One electron in LiHe₂⁶⁺, with neighbouring nuclei 0.5 bohr apart

Nuclei of charges 3, 2 and 2 are fixed in that order on a line, 0.5 bohr apart. In atomic units and in the continuum, an electron has h = −∇²/2 − Σ Zₖ/rₖ. Bound its lowest level E.

Final and intermediate bounds are rounded outwards (lower ones down, upper ones up), with their coefficients and those of P rounded in the safe direction. Gaps come from the printed bounds.

1. The united atom. With kinetic shares 3/7, 2/7, 2/7, h is an average of atoms of charge 7, so E ≥ −7²/2 = −24.5.

2. One function on each nucleus. With K = (κ² − ∇²)/2, each 1/rₖ is K/κ on e^(−κrₖ) and at most K/(2κ) on its K-orthogonal complement (Coulomb Sturmians). In K's inner product their normalized overlap is S = (1 + κd)e^(−κd) at distance d. So h's nth level is at least −κ²/2 if Σ Zₖ + λₙ ≤ 2κ, where λₙ is the nth largest eigenvalue of SₖₗZₗ.
At κ = 5.21, S is at most 0.2665 (d = 0.5) and 0.0340 (d = 1), and λ₁ is at most the largest row sum with the weights 1, 0.7, 0.34:
nucleus 1: 3 + 1.4·0.2665 + 0.68·0.0340 ≤ 3.397
nucleus 2: 2 + (3.68·0.2665)/0.7 ≤ 3.402
nucleus 3: 2 + (1.4·0.2665 + 3·0.0340)/0.34 ≤ 3.398
As 7 + 3.402 ≤ 2·5.21, E ≥ −5.21²/2 ≥ −13.58.

3. Sharing between pairs of nuclei. Take a charge 3/2 from each end of 1–2, a charge 3/2 from each end of 1–3 and a charge 1/2 from each end of 2–3, and share the kinetic energy in proportion to charge. That makes h an average of diatomics h′ with charges 7/2 and 7/2. Let R be a diatomic's length, and r₁ and r₂ the distances to its ends. Put ξ = (r₁ + r₂)/R, η = (r₂ − r₁)/R, x = η² and ψ = (ξ + c)^σ·e^(−pξ)P(x), with σ = 7R/(2p) − 1. Then h′ψ/ψ + 2p²/R² = (GP/P − f)/(2r₁r₂), where y = 1/(ξ + c),
f = σ[2pc + σ + 1 − 2(p(c² − 1) + cσ)y + (σ − 1)(c² − 1)y²] and GP = (1 − x)(p²P − 2P′ − 4xP″) + 4xP′.
By Barta's inequality, P > 0 and GP ≥ P·max f prove that h′ is at least −2p²/R². P comes from the power series, and a polynomial is nonnegative on [0, 1] if its coefficients' running sums are.
R = 0.5, p = 1.35: σ = 3.5/2.7 − 1 ≈ 0.29630, and c = 0.9 gives f ≤ 1.105 − 0.006y + 0.040y² ≤ 1.113 for 0 < y ≤ 1/1.9. P = 1 + 0.35x + 0.04x² has GP − 1.113P = 0.0095 + 0.045825x + 0.190505x² − 0.0729x³, with running sums 0.0095, 0.055325, 0.24583, 0.17293. So h′ ≥ −2·1.35²/0.5² ≥ −14.58.
R = 1, p = 2.28: σ = 7/4.56 − 1 ≈ 0.53509, and c = 0.89 gives f ≤ 2.994 − 0.002y + 0.052y² ≤ 3.008 for 0 < y ≤ 1/1.89. P = 1 + 1.095x + 0.314x² + 0.042x³ has GP − 3.008P = 0.0004 + 0.002088x + 0.0155376x² + 0.2236992x³ − 0.2183328x⁴, with running sums 0.0004, 0.002488, 0.0180256, 0.2417248, 0.023392. So h′ ≥ −2·2.28²/1² ≥ −10.40.
R = 0.5, p = 1.35: σ = 3.5/2.7 − 1 ≈ 0.29630, and c = 0.9 gives f ≤ 1.105 − 0.006y + 0.040y² ≤ 1.113 for 0 < y ≤ 1/1.9. P = 1 + 0.35x + 0.04x² has GP − 1.113P = 0.0095 + 0.045825x + 0.190505x² − 0.0729x³, with running sums 0.0095, 0.055325, 0.24583, 0.17293. So h′ ≥ −2·1.35²/0.5² ≥ −14.58.
Hence E ≥ −(3/7)·14.58 − (3/7)·10.40 − (1/7)·14.58 = −2238/175 ≥ −12.79.

4. A trial state. Put (1 + s)e^(−s) at the centre of charge, with s = 4.6r. Its kinetic energy is (3/14)·4.6², and its potential is 4.6·v(s), with v = 1/s − (1/s + 19/14 + 5s/7 + s²/7)e^(−2s).
Charge 2 at distance 0.5·1/7: s ≤ 0.32858 and v ≥ 0.63286.
Charge 3 at distance 0.5·6/7: s ≤ 1.9715 and v ≥ 0.43300.
Charge 2 at distance 0.5·8/7: s ≤ 2.6286 and v ≥ 0.35645.
So E ≤ (3/14)·4.6² − 4.6·(2·0.63286 + 3·0.43300 + 2·0.35645) ≤ −10.54.

Result: −12.79 ≤ E ≤ −10.54. Relative to the trial state's total binding, 10.54, the gaps are 132% (united atom), 28.8% (Sturmians) and 21.3% (pairs of nuclei). A Gaussian basis gives −11.27 (uncertified), 1.52 above the lower bound and 0.73 below the upper. The nuclei repel by 10/0.5 + 6 = 26, so the total is at least 13.21, above the −9/2 of separated nuclei.

Second case. Nuclei of charges 3, 2 and 2 are fixed in that order on a line, 1.2 bohr apart.

1. The united atom. As in the last case.

2. One function on each nucleus.
At κ = 5.01, S is at most 0.0172 (d = 1.2) and 0.0001 (d = 2.4), and λ₁ is at most the largest row sum with the weights 1, 0.051, 0.01:
nucleus 1: 3 + 0.102·0.0172 + 0.02·0.0001 ≤ 3.002
nucleus 2: 2 + (3.02·0.0172)/0.051 ≤ 3.019
nucleus 3: 2 + (0.102·0.0172 + 3·0.0001)/0.01 ≤ 2.206
As 7 + 3.019 ≤ 2·5.01, E ≥ −5.01²/2 ≥ −12.551.

3. A ball around each nucleus. For any vector field F, −∇² ≥ div F − F². Take F outward, of size Z(1 − x²) with x = r/a, in disjoint balls of radius a, and zero outside. In a ball that leaves the potential −W, with W ≤ Z²(1 − x²)²/2 + 2Zx/a + Σ Zₖ/(dₖ − ax), summed over the other nuclei at distances dₖ. That sum is convex, so it lies below its chord. The resulting quartic is convex for x ≥ 0.6, and below that x² − x⁴/2 ≥ 0.82x². Outside the balls the attraction is harmonic, so it peaks on a surface, where it's below W. Hence E ≥ −max W.
Nucleus 1, a = 0.66: the chord runs from 2/1.2 + 2/2.4 = 2.5 to 2/0.54 + 2/1.74 ≤ 4.854, so
W ≤ 7 + 11.45x − 9x² + 9x⁴/2 ≤ max(7 + 0.6·11.45 − 0.36·7.38, 13.95) = 13.95.
Nucleus 2, a = 0.54: the chord runs from 5/1.2 ≤ 4.167 to 5/0.66 ≤ 7.576, so
W ≤ 6.167 + 10.82x − 4x² + 2x⁴ ≤ max(6.167 + 0.6·10.82 − 0.36·3.28, 14.987) = 14.987.
Nucleus 3, a = 0.54: the chord runs from 2/1.2 + 3/2.4 ≤ 2.917 to 2/0.66 + 3/1.86 ≤ 4.644, so
W ≤ 4.917 + 9.135x − 4x² + 2x⁴ ≤ max(4.917 + 0.6·9.135 − 0.36·3.28, 12.052) = 12.052.
So E ≥ −14.987.

4. A trial state. Put e^(−s) at nucleus 1, with s = 3r. Its kinetic energy is (1/2)·3², and its potential is 3·v(s), with v = 1/s − (1/s + 1)e^(−2s).
Charge 3 at the centre: v = 1.
Charge 2 at distance 1.2: s = 3.6 and v ≥ 0.27682.
Charge 2 at distance 2.4: s = 7.2 and v ≥ 0.13888.
So E ≤ (1/2)·3² − 3·(3 + 2·0.27682 + 2·0.13888) ≤ −6.994.

Result: −12.551 ≤ E ≤ −6.994. Relative to the trial state's total binding, 6.994, the gaps are 250% (united atom), 79.5% (Sturmians) and 114% (balls). The nuclei repel by 10/1.2 + 6/2.4 ≥ 10.833, so the total is at least −1.718, above the −9/2 of separated nuclei.

Third case. Nuclei of charges 3, 2 and 2 are fixed in that order on a line, 2 bohr apart.

1. The united atom. As in the last case.

2. A ball around each nucleus.
Nucleus 1, a = 1.1: the chord runs from 2/2 + 2/4 = 1.5 to 2/0.9 + 2/2.9 ≤ 2.912, so
W ≤ 6 + 6.867x − 9x² + 9x⁴/2 ≤ max(6 + 6.867²/(4·7.38), 8.367) = 8.367.
Nucleus 2, a = 0.9: the chord runs from 5/2 = 2.5 to 5/1.1 ≤ 4.546, so
W ≤ 4.5 + 6.491x − 4x² + 2x⁴ ≤ max(4.5 + 0.6·6.491 − 0.36·3.28, 8.991) = 8.991.
Nucleus 3, a = 0.9: the chord runs from 2/2 + 3/4 = 1.75 to 2/1.1 + 3/3.1 ≤ 2.786, so
W ≤ 3.75 + 5.481x − 4x² + 2x⁴ ≤ max(3.75 + 0.6·5.481 − 0.36·3.28, 7.231) = 7.231.
So E ≥ −8.991.

3. A trial state. Put e^(−s) at nucleus 1, with s = 3r. Its kinetic energy is (1/2)·3², and its potential is 3·v(s), with v = 1/s − (1/s + 1)e^(−2s).
Charge 3 at the centre: v = 1.
Charge 2 at distance 2: s = 6 and v ≥ 0.16665.
Charge 2 at distance 4: s = 12 and v ≥ 0.083333.
So E ≤ (1/2)·3² − 3·(3 + 2·0.16665 + 2·0.083333) ≤ −5.999.

Result: −8.991 ≤ E ≤ −5.999. Relative to the trial state's total binding, 5.999, the gaps are 308% (united atom) and 49.9% (balls). The nuclei repel by 10/2 + 6/4 = 6.5, so the total is at least −2.491, above the −9/2 of separated nuclei.